5 spin-polarized fermions with Coulomb and linear forces in 2D

In the 2D continuum (ħ = 1), 5 spin-polarized fermions have H = Σ pᵢ²/2 + Σ (−1/rᵢⱼ + rᵢⱼ/10), with 10 pairs. Bound the lowest energy E at zero total momentum.

Final and intermediate bounds are rounded outwards (lower ones down, upper ones up), with their coefficients rounded in the safe direction. Gaps come from the printed numbers.

1. Hall and Post's identity. At zero total momentum Σ pᵢ² = Σ (pᵢ − pⱼ)²/5, so H is 2/5 of a sum over pairs of h = −∇² − 5/(2r) + r/4. All 10 pairs are odd in r.

2. A Coulomb envelope. Positive powers of r are convex in 1/r, so they lie above their tangents, and −∇² − g/r ≥ −g²/(2ℓ + 1)² at angular momentum ℓ.
Touching at r = 1.5, h ≥ −∇² + 0.75 − 3.0625/r ≥ 0.75 − 3.0625²/9 ≥ −0.293 for odd pairs.
So E ≥ 4(−0.293) ≥ −1.18.

3. Local energies. If φu > 0 and Q = r(h − ε)(φu)/φ ≥ 0, then h ≥ ε at that angular momentum, by Barta's inequality. The polynomial u is the series solution of Q = 0, cut off and rounded down.
Odd pairs are lowest at ℓ = 1.
ε = −0.24, φ = r·exp(−1.3r): Q = −ru″ − (3 − 2.6r)u′ + (1.4 − 1.45r + 0.25r²)u.
Then u = 1 + 0.46r gives Q ≥ 0.02 + 0.39r − 0.417r² + 0.115r³ ≥ 0, as 0.417² ≤ 4·0.39·0.115.
ε = −0.203, φ = r·exp(−1.5r): Q = −ru″ − (3 − 3r)u′ + (2 − 2.047r + 0.25r²)u.
Then u = 1 + 0.666r + 0.160r² gives Q ≥ 0.002 + 0.003r + 0.1666r² − 0.1611r³ + 0.04r⁴ ≥ 0, as 0.1611² ≤ 4·0.1666·0.04.
The first polynomial gives E ≥ 4(−0.24) = −0.96, and the last E ≥ 4(−0.203) ≥ −0.82.

4. A trial state. Fill the unit oscillator's orbitals, labelled by right and left circular quanta: (0,0) (1,0) (0,1) (2,0) (1,1) for all spins parallel. The pair distribution follows from the form factors ⟨a|e^(ik·r)|b⟩, quoted without e^(−x/2), where x = k²/2. Each mode contributes the Laguerre polynomial Lₙ(y) on the diagonal, and the squared modulus (m!/n!)y^(n−m)[Lₘ^(n−m)(y)]² between m < n quanta, with y = x/2. The squared form factors between different orbitals are x/2 for (0,0)(1,0), (0,0)(0,1); x²/8 for (0,0)(2,0); x²/4 for (0,0)(1,1), (1,0)(0,1); x − x²/2 + x³/16 for (1,0)(2,0); x/2 − x²/2 + x³/8 for (1,0)(1,1), (0,1)(1,1); x³/16 for (0,1)(2,0); x²/2 − x³/4 + x⁴/32 for (2,0)(1,1).
The diagonal form factors sum to 5 − 3x + 3x²/8, whose square is 25 − 30x + 51x²/4 − 9x³/4 + 9x⁴/64.
Exchange removes the sum of all squared moduli, 5 + 5x²/2 − x³/2 + 9x⁴/64.
Halving the rest, Σ⟨e^(ik·rᵢⱼ)⟩ = (10 − 15x + 41x²/8 − 7x³/8)e^(−x). By Fourier transformation, xʲe^(−x) adds to ⟨rˢ⟩ the Gaussian's value times (−s/2)(1 − s/2)…(j − 1 − s/2).
In Σ⟨1/rᵢⱼ⟩ the powers of x count as 1, 1/2, 3/4, 15/8 times √(π/2), which gives (10 − 15/2 + 123/32 − 105/64)·√(π/2) ≥ 5.8944.
In Σ⟨rᵢⱼ⟩ the powers of x count as 1, −1/2, −1/4, −3/8 times √(π/2), which gives (10 + 15/2 − 41/32 + 21/64)·√(π/2) ≤ 20.739.
No particle can lose a quantum, so the centre of mass is in its ground state, and the relative motion has the oscillator energy 6 + 4 = 10, half of it kinetic.

5. The upper bound. Stretching that state by t gives ⟨H⟩ ≤ 5/t² − 5.8944/t + 2.0739t. At t = 1.2, E ≤ 1.05.

Result: −0.82 ≤ E ≤ 1.05. Relative to the trial state's kinetic energy, 5/1.2² ≈ 3.47, the gaps are 64.3% (Coulomb envelope), 57.9% (first polynomial) and 53.9% (last polynomial). The pair's numerical solution, which guided each ε, would give −0.72 (uncertified).

Second case. 5 spin-polarized fermions have H = Σ pᵢ²/2 + Σ (−1/rᵢⱼ + rᵢⱼ/4), with 10 pairs.

1. Hall and Post's identity. At zero total momentum Σ pᵢ² = Σ (pᵢ − pⱼ)²/5, so H is 2/5 of a sum over pairs of h = −∇² − 5/(2r) + 5r/8. All 10 pairs are odd in r.

2. A Coulomb envelope.
Touching at r = 1.3, h ≥ −∇² + 1.625 − 3.55625/r ≥ 1.625 − 3.55625²/9 ≥ 0.219 for odd pairs.
So E ≥ 4·0.219 ≥ 0.87.

3. Local energies.
Odd pairs are lowest at ℓ = 1.
ε = 0.32, φ = r·exp(−1.5r): Q = −ru″ − (3 − 3r)u′ + (2 − 2.57r + 0.625r²)u.
Then u = 1 + 0.66r gives Q ≥ 0.02 + 0.73r − 1.08r² + 0.412r³ ≥ 0, as 1.08² ≤ 4·0.73·0.412.
ε = 0.40, φ = r·exp(−1.8r): Q = −ru″ − (3 − 3.6r)u′ + (2.9 − 3.64r + 0.625r²)u.
Then u = 1 + 0.966r + 0.329r² gives Q ≥ 0.002 + 0.007r + 0.4316r² − 0.5939r³ + 0.2056r⁴ ≥ 0, as 0.5939² ≤ 4·0.4316·0.2056.
ε = 0.426, φ = r·exp(−2.1r): Q = −ru″ − (3 − 4.2r)u′ + (3.8 − 4.836r + 0.625r²)u.
Then u = 1 + 1.266r + 0.6615r² + 0.1715r³ gives Q ≥ 0.002 + 0.000424r² + 0.40483r³ − 0.41594r⁴ + 0.10718r⁵ ≥ 0, as 0.41594² ≤ 4·0.40483·0.10718.
The first polynomial gives E ≥ 4·0.32 = 1.28, and the last E ≥ 4·0.426 ≥ 1.70.

4. A trial state. As in the last case.

5. The upper bound. Stretching that state by t gives ⟨H⟩ ≤ 5/t² − 5.8944/t + 5.1848t. At t = 0.95, E ≤ 4.27.

Result: 1.70 ≤ E ≤ 4.27. Relative to the trial state's kinetic energy, 5/0.95² ≈ 5.54, the gaps are 61.4% (Coulomb envelope), 54.0% (first polynomial) and 46.4% (last polynomial). The pair's numerical solution would give 1.80 (uncertified).

Third case. 5 spin-polarized fermions have H = Σ pᵢ²/2 + Σ (−1/rᵢⱼ + rᵢⱼ), with 10 pairs.

1. Hall and Post's identity. At zero total momentum Σ pᵢ² = Σ (pᵢ − pⱼ)²/5, so H is 2/5 of a sum over pairs of h = −∇² − 5/(2r) + 5r/2. All 10 pairs are odd in r.

2. A Coulomb envelope.
Touching at r = 0.9, h ≥ −∇² + 4.5 − 4.525/r ≥ 4.5 − 4.525²/9 ≥ 2.224 for odd pairs.
So E ≥ 4·2.224 ≥ 8.89.

3. Local energies.
Odd pairs are lowest at ℓ = 1.
ε = 2.4, φ = r·exp(−2.1r): Q = −ru″ − (3 − 4.2r)u′ + (3.8 − 6.81r + 2.5r²)u.
Then u = 1 + 1.2r gives Q ≥ 0.2 + 2.79r − 5.68r² + 3r³ ≥ 0, as 5.68² ≤ 4·2.79·3.
ε = 2.71, φ = r·exp(−2.6r): Q = −ru″ − (3 − 5.2r)u′ + (5.3 − 9.47r + 2.5r²)u.
Then u = 1 + 1.766r + 1.134r² gives Q ≥ 0.002 + 0.001r + 3.5797r² − 6.3240r³ + 2.835r⁴ ≥ 0, as 6.3240² ≤ 4·3.5797·2.835.
ε = 2.80, φ = r·exp(−3r): Q = −ru″ − (3 − 6r)u′ + (6.5 − 11.8r + 2.5r²)u.
Then u = 1 + 2.166r + 1.909r² + 0.8171r³ gives Q ≥ 0.002 + 0.003r + 0.0012r² + 2.9077r³ − 4.8693r⁴ + 2.0427r⁵ ≥ 0, as 4.8693² ≤ 4·2.9077·2.0427.
ε = 2.83, φ = r·exp(−3.3r): Q = −ru″ − (3 − 6.6r)u′ + (7.4 − 13.72r + 2.5r²)u.
Then u = 1 + 2.466r + 2.600r² + 1.481r³ + 0.4490r⁴ gives Q ≥ 0.002 + 0.004r + 0.01148r² + 0.0002r³ + 1.3568r⁴ − 2.4578r⁵ + 1.1225r⁶ ≥ 0, as 2.4578² ≤ 4·1.3568·1.1225.
The first polynomial gives E ≥ 4·2.4 = 9.6, and the last E ≥ 4·2.83 = 11.32.

4. A trial state. As in the last case.

5. The upper bound. Stretching that state by t gives ⟨H⟩ ≤ 5/t² − 5.8944/t + 20.739t. At t = 0.66, E ≤ 16.24.

Result: 11.32 ≤ E ≤ 16.24. Relative to the trial state's kinetic energy, 5/0.66² ≈ 11.5, the gaps are 63.9% (Coulomb envelope), 57.7% (first polynomial) and 42.8% (last polynomial). The pair's numerical solution would give 11.51 (uncertified).